Randomly cut springs in a harmonic bcc lattice: the zero-point energy

Atoms of mass 1 (A) and 1/2 (B) on an infinite bcc lattice with A atoms at the corners of cubes and B atoms at their centres move in three dimensions. A spring along the unit vector d costs ½K(d·(x_i − x_j))², with K = 1 to first neighbours (4 springs per atom). Independently, with probability 1/2, each spring is removed.
Bound the quantum ground-state energy per atom, e, with ħ = 1.

Bounds and ranges, including those in percent, are rounded outwards (lower ends down, upper ends up). Gaps and other percentages come from the printed bounds.

Let ξ = 1 or 0 be the factor on a spring's stiffness, so that ξ_k = ⟨ξᵏ⟩ = 1/2 for every k ≥ 1. With D the force-constant matrix in mass-weighted coordinates, e = ½ tr √D per atom. This is 2.7666 to 2.7703 if every ξ = 1, and 0 if every ξ = 0. It is jointly concave in the ξ's and, as a trace norm, jointly convex in their square roots. By Jensen's inequality, the uniform crystal with ξ = 1/2 gives e ≤ 1.959, and that with ξ = 1/4 = ⟨√ξ⟩² gives e ≥ 1.383. The latter is also the energy of two pure domains, up to rounding.

At most μ₀ = 2 modes per atom can have ω > 0. The moments μ_k = tr Dᵏ per atom are sums over closed walks on the springs. Staying on one has the weight K(1/m_i + 1/m_j), and stepping to another at the same atom ±K/m times the cosine of their angle. Using one spring j times brings a factor ξ_j:
μ₁ = 12ξ₁ = 6
μ₂ = 36ξ₂ + (100/3)ξ₁² = 79/3
μ₃ = 108ξ₃ + 300ξ₁ξ₂ + 40ξ₁³ = 134
μ₄ = 324ξ₄ + 1200ξ₁ξ₃ + (18172/27)ξ₂² + (24016/27)ξ₁²ξ₂ − (1640/27)ξ₁⁴ = 39833/54

Now 2e sums ω over the modes, and μ_k sums ω²ᵏ. By Hölder's inequality, e ≤ ½√(μ₀μ₁) ≤ 1.7321 and e ≥ ½√(μ₁³/μ₂) ≥ 1.4320. Polynomials that are nonnegative for ω ≥ 0 and have no odd power beyond ω, summed over the modes, do better:
(ω − 1)²(ω − 2.5)²(ω² + 7ω + 14.75) = ω⁶ − 17ω⁴ + 138.1875ω² − 214.375ω + 92.1875 ≥ 0, so 428.75e ≤ 92.1875μ₀ + 138.1875μ₁ − 17μ₂ + μ₃, or e ≤ 1.6323.
ω(ω − 1.5)²(ω − 2.5)²(316ω³ + 2528ω² + 7201ω + 7680) = 316ω⁸ − 5597ω⁶ + 36387.25ω⁴ − 129135.9375ω² + 108000ω ≥ 0, so 216000e ≥ 129135.9375μ₁ − 36387.25μ₂ + 5597μ₃ − 316μ₄, or e ≥ 1.5440.

Such polynomials with n double roots need the moments up to μ_2n, and the best roots are Gauss nodes. The moments are exact, from an expansion in the fluctuations of ξ with the listed number of terms.
n | μ_2n/μ_(2n−1) | terms | e ≥ | e ≤ | gap/upper bound | seconds from n − 1 to n
2 | 5.50 | 8106 | 1.545 | 1.627 | 5.0% | 0.02
3 | 5.99 | 138234 | 1.580 | 1.611 | 1.9% | 0.4
4 | 6.26 | 2324466 | 1.5919 | 1.6068 | 0.93% | 9
In all, 1.5919 ≤ e ≤ 1.6068.

The random mixture lies 14.9% to 16.2% above two pure domains. At other probabilities, with n = 3:
probability | μ₁ | μ₂ | e ≥ | e ≤ | excess over domains
0.1 | 10.8 | 59.4 | 2.540 | 2.604 | 1.8% to 4.6%
0.25 | 9 | 45.75 | 2.216 | 2.310 | 6.6% to 11.4%
0.75 | 3 | 133/12 | 0.8327 | 0.8373 | 20.2% to 21.1%
0.9 | 1.2 | 59/15 | 0.34145 | 0.34196 | 23.2% to 23.7%